A ladder of bounds on the lowest ¹Σ⁺, ³Σ⁺ and ³Π levels of LiHeH⁴⁺ (line with spacings R and 3R/2, R = 1.25 bohr)

Two electrons move in the continuum around fixed nuclei: Li, He and H lie on a line in that order, with spacings R and 3R/2, where R = 1.25. In atomic units Ĥ = h₁ + h₂ + 1/r₁₂, with h = −∇²/2 − 3/r_Li − 2/r_He − 1/r_H. Energies omit the nuclear repulsion, 6/1.25 + 2/1.875 + 3/3.125 ≈ 6.827. The point group is C∞v, of whose rotations about the z axis only multiples of 45° are used to sort the states. In each of the sectors ¹Σ⁺ (totally symmetric), ³Σ⁺ and ³Π (transforming like x), the levels are E₀ ≤ E₁ ≤ …, with each multiplet counted once. Enclose E₀.

Bounds are rounded outwards (lower ones and ρ down, upper ones up). Percentage gaps come from the printed numbers.

The simplest bound unites the centres. With the hydrogen-like g_A = −∇²/2 − 6/r_A, h = (1/2)g_Li + (1/3)g_He + (1/6)g_H, so dropping the repulsion and filling each g's shells gives at least −36 for singlets (1s²) and −22.5 for triplets (1s 2s). The states of h below −0.84 are counted by the eigenvalues above 1 of its Birman–Schwinger kernel. Expanding that in 1950 Sturmians, with a bound on the rest, shows that eigenvalue number 31 is at most 0.977, so there are only 30: 10×σ + 6×π + 3×δ + φ. Gaussian orbitals |i⟩ approximate those, and 3×σ + 2×π more allow for correlation. Bounds on their residuals prove h ≥ Σ eᵢ|i⟩⟨i| − 0.84(1 − P), where P projects on all 37. These are the main ones used below, with their radius about the centre of charge, their mean inverse distance from each kind of centre (which shows where they sit) and their e:

orbital | √⟨r²⟩ | ⟨1/r_Li⟩ | ⟨1/r_He⟩ | ⟨1/r_H⟩ | e
1σ | 1.02 | 2.85 | 0.94 | 0.34 | −6.515
2σ | 0.881 | 1.08 | 2.09 | 0.51 | −4.535
1π | 1.48 | 0.86 | 0.78 | 0.37 | −2.779
3σ | 2.04 | 0.52 | 0.72 | 0.98 | −2.517
4σ | 2.1 | 0.81 | 0.54 | 0.44 | −2.280
5σ | 2.2 | 0.68 | 0.75 | 0.36 | −1.918
2π | 2.1 | 0.58 | 0.60 | 0.46 | −1.859
3π | 3.1 | 0.44 | 0.45 | 0.30 | −1.452
4π | 3.2 | 0.39 | 0.39 | 0.43 | −1.192

¹Σ⁺ has 13·14/2 (σ⊗σ) + 8·9/2 (π⊗π) + 3·4/2 (δ⊗δ) + 1·2/2 (φ⊗φ) = 134 configurations. ³Σ⁺ has 13·12/2 (σ⊗σ) + 8·7/2 (π⊗π) + 3·2/2 (δ⊗δ) = 109 configurations. ³Π has 13·8 (σ⊗π) + 8·3 (π⊗δ) + 3·1 (δ⊗φ) = 131 configurations. Without repulsion a configuration has its bare energy, the sum of its e. A state with an electron outside P is only known to lie above −6.515 − 0.84 = −7.355, a ceiling on every bound from these orbitals. Bazley's projection restores part of the repulsion: by Cauchy–Schwarz, 1/r₁₂ is at least the operator that is (Q r₁₂ Q)⁻¹ on a set Q of configurations and 0 elsewhere, so that replacement lowers every level.

Alone in Q, a configuration is lifted by 1/⟨r₁₂⟩, which is less than its true ⟨1/r₁₂⟩, while the others stay at their bare energies. The lowest few are:

sector | configuration | bare | ⟨r₁₂⟩ | bare + 1/⟨r₁₂⟩ | ⟨1/r₁₂⟩
¹Σ⁺ | (1σ)² | −6.515 − 6.515 = −13.030 | 0.7814 | −11.75 | 1.77
¹Σ⁺ | 1σ 2σ | −6.515 − 4.535 = −11.050 | 1.213 | −10.23 | 1.15
¹Σ⁺ | (2σ)² | −4.535 − 4.535 = −9.070 | 1.089 | −8.15 | 1.30
¹Σ⁺ | 1σ 3σ | −6.515 − 2.517 = −9.032 | 2.457 | −8.62 | 0.553
³Σ⁺ | 1σ 2σ | −6.515 − 4.535 = −11.050 | 1.442 | −10.36 | 0.784
³Σ⁺ | 1σ 3σ | −6.515 − 2.517 = −9.032 | 2.488 | −8.63 | 0.492
³Σ⁺ | 1σ 4σ | −6.515 − 2.280 = −8.795 | 1.953 | −8.28 | 0.611
³Σ⁺ | 1σ 5σ | −6.515 − 1.918 = −8.433 | 1.980 | −7.93 | 0.625
³Π | 1σ 1π | −6.515 − 2.779 = −9.294 | 1.543 | −8.65 | 0.766
³Π | 1σ 2π | −6.515 − 1.859 = −8.374 | 2.229 | −7.93 | 0.549
³Π | 1σ 3π | −6.515 − 1.452 = −7.967 | 2.896 | −7.62 | 0.427
³Π | 1σ 4π | −6.515 − 1.192 = −7.707 | 3.302 | −7.40 | 0.377

With Q made of all configurations of the lowest orbitals (26 s in all), each sector's first two levels are bounded as follows:

orbitals | size of Q in ¹Σ⁺ | E₀ ≥ | E₁ ≥ | size of Q in ³Σ⁺ | E₀ ≥ | E₁ ≥ | size of Q in ³Π | E₀ ≥ | E₁ ≥
1 | 1 | −11.751 | −11.050 | 0 | −11.050 | −9.032 | 0 | −9.294 | −8.374
2 | 3 | −11.713 | −10.146 | 1 | −10.357 | −9.032 | 0 | −9.294 | −8.374
4 | 4 | −11.708 | −10.145 | 1 | −10.357 | −9.032 | 2 | −8.646 | −8.374
5 | 7 | −11.704 | −10.127 | 3 | −10.342 | −8.795 | 3 | −8.645 | −8.374
7 | 16 | −11.676 | −10.115 | 10 | −10.336 | −8.616 | 5 | −8.640 | −8.374
12 | 25 | −11.671 | −10.097 | 16 | −10.328 | −8.604 | 14 | −8.630 | −7.967
18 | 47 | −11.661 | −10.093 | 34 | −10.326 | −8.602 | 36 | −8.616 | −7.898
30 | 83 | −11.658 | −10.087 | 63 | −10.323 | −8.599 | 81 | −8.612 | −7.891
33 | 101 | −11.633 | −10.072 | 79 | −10.318 | −8.597 | 101 | −8.603 | −7.878
37 | 134 | −11.561 | −10.020 | 109 | −10.298 | −8.589 | 131 | −8.589 | −7.876

For a normalized ψ of K symmetrized correlated Gaussians, λ = ⟨Ĥ⟩ is an upper bound and r = (Ĥ − λ)ψ is the residual. If λ < ρ ≤ E₁, then (Ĥ − E₀)(Ĥ − ρ) ≥ 0, which gives Temple's E₀ ≥ λ − ‖r‖²/(ρ − λ). Even with half its kinetic energy, h is certified to stay above −12.1. So with T the electrons' kinetic energy and any s > 0, Ĥ + c ≥ (T + s)/2 for c = 24.2 + s/2. Dividing the product by Ĥ + c discounts the residual's short wavelengths, and gives the weighted bound E₀ ≥ λ − μ(ρ + c)/(ρ − λ) for a certified μ ≥ 2⟨r|(T + s)⁻¹|r⟩. Both norms are rounded up far enough to cover the rounding of λ.

¹Σ⁺ has ρ = −10.02, s = 5 and c = 26.7:

K | λ | ‖r‖² | μ | Temple's bound | weighted bound | seconds
4 | −11.298 | 26.2 | 0.251 | −31.8 | −14.574 | 0.09
8 | −11.413 | 17.2 | 0.0828 | −23.8 | −12.405 | 0.2
16 | −11.444 | 10.1 | 0.0201 | −18.54 | −11.680 | 0.4
32 | −11.4520 | 4.77 | 0.00270 | −14.79 | −11.4835 | 1.0
64 | −11.45302 | 1.65 | 0.000279 | −12.61 | −11.45627 | 2.8
128 | −11.453126 | 0.665 | 1.91×10⁻⁵ | −11.918 | −11.453349 | 8.7
256 | −11.4531326 | 0.323 | 1.76×10⁻⁶ | −11.679 | −11.4531531 | 31

In the last row ρ − λ = 1.4331326, so the weighted bound subtracts 1.76×10⁻⁶·16.68/1.4331326 ≤ 0.0000205.

³Σ⁺ has ρ = −8.589, s = 5 and c = 26.7:

K | λ | ‖r‖² | μ | Temple's bound | weighted bound | seconds
4 | −10.155 | 22.5 | 0.201 | −24.6 | −12.480 | 0.08
8 | −10.242 | 15.0 | 0.0678 | −19.32 | −10.985 | 0.2
16 | −10.272 | 9.25 | 0.0166 | −15.77 | −10.451 | 0.4
32 | −10.2796 | 4.32 | 0.00307 | −12.84 | −10.3125 | 1.2
64 | −10.28072 | 1.86 | 0.000336 | −11.39 | −10.28432 | 2.7
128 | −10.280845 | 0.641 | 2.62×10⁻⁵ | −10.660 | −10.281126 | 8.2
256 | −10.2808542 | 0.300 | 2.89×10⁻⁶ | −10.459 | −10.2808852 | 30

In the last row ρ − λ = 1.6918542, so the weighted bound subtracts 2.89×10⁻⁶·18.111/1.6918542 ≤ 0.0000310.

³Π has ρ = −7.876, s = 5 and c = 26.7 (its Gaussians also reach ³Φ, which Bazley's bound puts above −7.355):

K | λ | ‖r‖² | μ | Temple's bound | weighted bound | seconds
4 | −8.467 | 15.1 | 0.122 | −34.1 | −12.353 | 0.1
8 | −8.543 | 10.7 | 0.0482 | −24.6 | −9.904 | 0.3
16 | −8.566 | 5.80 | 0.0124 | −16.98 | −8.905 | 0.7
32 | −8.5724 | 3.10 | 0.00242 | −13.03 | −8.6379 | 1.6
64 | −8.5734 | 1.76 | 0.000490 | −11.10 | −8.5867 | 4.2
128 | −8.57358 | 0.620 | 9.61×10⁻⁵ | −9.463 | −8.57618 | 13
256 | −8.573607 | 0.526 | 2.68×10⁻⁵ | −9.328 | −8.574331 | 50

In the last row ρ − λ = 0.697607, so the weighted bound subtracts 2.68×10⁻⁵·18.824/0.697607 ≤ 0.000724.

Here are the lower bounds together. In brackets is each one's gap to the best upper bound, relative to the ionization energy (the ion's ground energy, from a separate trial function, less this level's upper bound: −6.513 + 11.453 = 4.940 for ¹Σ⁺, −6.513 + 10.280 = 3.767 for ³Σ⁺, −6.513 + 8.573 = 2.060 for ³Π).

method | ¹Σ⁺ | ³Σ⁺ | ³Π
united centres | −36 (497%) | −22.5 (324%) | −22.5 (676%)
bare | −13.030 (32%) | −11.050 (20%) | −9.294 (35%)
Bazley, one configuration | −11.751 (6.0%) | −10.357 (2.0%) | −8.647 (3.6%)
Bazley, 37 orbitals | −11.561 (2.2%) | −10.298 (0.46%) | −8.589 (0.75%)
Temple | −11.679 (4.6%) | −10.459 (4.7%) | −9.328 (37%)
weighted | −11.4531531 (0.00041%) | −10.2808852 (0.00082%) | −8.574331 (0.035%)
E₀ ∈ | [−11.4531531, −11.4531326] | [−10.2808852, −10.2808542] | [−8.574331, −8.573607]

³Σ⁺ − ¹Σ⁺ is in [1.1722474, 1.1722989], and the first row whose bound on ³Σ⁺ proves that order is "bare". ³Π − ¹Σ⁺ is in [2.8788016, 2.8795461], and the first row whose bound on ³Π proves that order is "bare". Adding at least 6.826 for the centres puts ¹Σ⁺ above −4.628, at least 2.594 above separated ground-state Li⁺ + He²⁺ + H⁺ (at most −(3 − 5/16)² ≤ −7.222, by a screened 1s² trial function). Adding at least 6.826 for the centres puts ³Σ⁺ above −3.455, at least 3.045 above separated ground-state Li²⁺ + He⁺ + H⁺ (−9/2 − 2 = −6.5). The lowest triplet is ³Σ⁺, as the same methods give ³Π ≥ −8.574331, ³Δ ≥ −7.668 and at least −7.355 in every other sector. The last trial functions have these means, which are not bounds (Σ runs over the electrons, and equivalent centres are averaged):

state | kinetic energy | r₁₂ | 1/r₁₂ | Σ1/r_Li | Σ1/r_He | Σ1/r_H
¹Σ⁺ | 6.837 | 0.976 | 1.384 | 4.883 | 2.157 | 0.711
³Σ⁺ | 7.370 | 1.51 | 0.744 | 3.861 | 2.974 | 0.865
³Π | 5.491 | 1.76 | 0.670 | 3.546 | 1.687 | 0.724